Sharing the kinetic energy among the terms of the potential −0.5/r^(3/2) + 4r + 0.25r^(3/2) + r²

In the continuum in three dimensions, H = −∇² + V(r) (ħ = 1, mass ½), with V(r) = −0.5/r^(3/2) + 4r + 0.25r^(3/2) + r². Bound the lowest level E for ℓ = 0, ℓ = 1 and ℓ = 3 by splitting H into four one-term problems. Errors, in brackets, are relative to the kinetic energy.

Bounds are rounded outwards (lower ones down, upper ones up), and the scaled levels ε are rounded down. Errors come from the printed numbers.

Give each term a share x of T = −∇². The lowest level of a sum is at least the sum of the lowest levels, which by scaling are 0.0625ε/x³ for −0.5/r^(3/2), 4^(2/3) x^(1/3) ε for 4r, 0.25^(4/7) x^(3/7) ε for 0.25r^(3/2) and √x ε for r². Each ε is the level for coefficients of unit size. It depends on λ, where the centrifugal term is (λ² − ¼)/r². For r², ε = 2 + 2λ. Validated node counts bound ε from below in the other cases. The best shares make ⟨T⟩ equal in the pieces' own ground states. Next, λ²/r² can have its own shares y, so that a piece's kinetic part is proportional to x(−d²/dr² − 1/(4r²)) + yλ²/r², and its own λ is λ√(y/x). The best y make the pieces agree on ⟨1/r²⟩ too. Moments are uncertified, as is a piece's slack, which is its energy in the true state minus its lowest level. Errors are measured from the middle of the true level's interval.

For ℓ = 0, λ = 0.5, and the true level has 5.8388 < E < 5.8389, ⟨T⟩ ≈ 3.40 and ⟨1/r²⟩ ≈ 5.70. With ε = −0.29863, 2.3381, 2.70809 and 3, equal shares give −1.195 + 3.712 + 0.677 + 1.500, or E ≥ 4.69 (34%), and ⟨T⟩ ≈ 14.3, 4.95, 1.16 and 3.00. Shares 0.356, 0.4225, 0.0365 and 0.185 give −0.414 + 4.421 + 0.297 + 1.290, or E ≥ 5.59 (7.3%), with ⟨T⟩ ≈ 3.49, 3.49, 3.48 and 3.49, and ⟨1/r²⟩ ≈ 8.41, 5.03, 4.82 and 4.65. With both kinds of share:
term | x | y | own λ | ε | level | ⟨1/r²⟩ | share of slack
−0.5/r^(3/2) | 0.15 | 0.5653 | 0.97065 | −0.0203355 | −0.3766 | 5.93 | 75%
4r | 0.541 | 0.298 | 0.37109 | 2.19086 | 4.4984 | 5.93 | 7%
0.25r^(3/2) | 0.049 | 0.0237 | 0.34773 | 2.462 | 0.3061 | 5.94 | 2%
r² | 0.26 | 0.113 | 0.32963 | 2.65925 | 1.3560 | 5.95 | 16%
This sums to E ≥ 5.783 (1.6%), so y removes 78% of the error. The radial function exp(−½(r/b)²) has ⟨H⟩ ≈ 1.5/b² − 0.691367/b^(3/2) + 4.51352b + 0.319614b^(3/2) + 1.5b². At b = 0.676 that is 3.282 − 1.244 + 3.051 + 0.178 + 0.685, so E ≤ 5.96 (3.6%). The radial function exp(−½(r/b)^1.5) has ⟨H⟩ ≈ 0.846324/b² − 0.5/b^(3/2) + 6.0183b + 0.5b^(3/2) + 2.77816b². At b = 0.5 that is 3.3853 − 1.4142 + 3.0092 + 0.1768 + 0.6945, so E ≤ 5.852 (0.39%).

For ℓ = 1, λ = 1.5, and the true level has 10.120320 < E < 10.120321, ⟨T⟩ ≈ 4.36 and ⟨1/r²⟩ ≈ 1.22. With ε = −0.00265371, 3.36125, 4.25082 and 5, equal shares give −0.011 + 5.336 + 1.063 + 2.500, or E ≥ 8.88 (28%), and ⟨T⟩ ≈ 0.127, 7.11, 1.82 and 5.00. Shares 0.103, 0.5172, 0.0538 and 0.326 give −0.1518 + 6.7987 + 0.5502 + 2.8548, or E ≥ 10.051 (1.6%), with ⟨T⟩ ≈ 4.42, 4.38, 4.38 and 4.38, and ⟨1/r²⟩ ≈ 1.60, 1.23, 1.20 and 1.17. With both kinds of share:
term | x | y | own λ | ε | level | ⟨1/r²⟩
−0.5/r^(3/2) | 0.022 | 0.135 | 3.7158 | −0.0000233275 | −0.13692 | 1.24
4r | 0.528 | 0.5179 | 1.4856 | 3.34765 | 6.81802 | 1.23
0.25r^(3/2) | 0.06 | 0.0511 | 1.3843 | 4.07762 | 0.55300 | 1.23
r² | 0.39 | 0.296 | 1.3068 | 4.61357 | 2.88117 | 1.23
This sums to E ≥ 10.1152 (0.12%), so y removes 93% of the error. The radial function r exp(−½(r/b)^1.8) has ⟨H⟩ ≈ 1.9748431/b² − 0.29707868/b^(3/2) + 6.7527686b + 0.5718589b^(3/2) + 3.1766633b². At b = 0.673 that is 4.3601604 − 0.5380825 + 4.5446133 + 0.3157268 + 1.4388029, so E ≤ 10.12123 (0.021%).

For ℓ = 3, λ = 3.5, and the true level has 16.778188 < E < 16.778189, ⟨T⟩ ≈ 6.89 and ⟨1/r²⟩ ≈ 0.445. With ε = −0.000032362, 5.05092, 7.10007 and 9, equal shares give −0.0001 + 8.018 + 1.775 + 4.500, or E ≥ 14.29 (36%), and ⟨T⟩ ≈ 0.00155, 10.7, 3.04 and 9.00. Shares 0.0306, 0.4836, 0.0598 and 0.426 give −0.0706 + 9.9902 + 0.9615 + 5.8742, or E ≥ 16.755 (0.34%), with ⟨T⟩ ≈ 6.92, 6.89, 6.89 and 6.89, and ⟨1/r²⟩ ≈ 0.514, 0.450, 0.444 and 0.438. With both kinds of share:
term | x | y | own λ | ε | level | ⟨1/r²⟩
−0.5/r^(3/2) | 0.0051 | 0.0351 | 9.1820 | −0.00000014041 | −0.06616 | 0.445
4r | 0.45 | 0.4936 | 3.6656 | 5.17769 | 9.99801 | 0.445
0.25r^(3/2) | 0.062 | 0.0593 | 3.4229 | 6.9943 | 0.96197 | 0.445
r² | 0.4829 | 0.412 | 3.2329 | 8.46573 | 5.88292 | 0.445
This sums to E ≥ 16.7767 (0.022%), so y removes 94% of the error. The radial function r³ exp(−½(r/b)^1.8) has ⟨H⟩ ≈ 3.3544073/b² − 0.1547094/b^(3/2) + 9.543556b + 0.943022b^(3/2) + 6.0503638b². At b = 0.698 that is 6.885016 − 0.265298 + 6.661402 + 0.549927 + 2.947761, so E ≤ 16.77881 (0.0090%).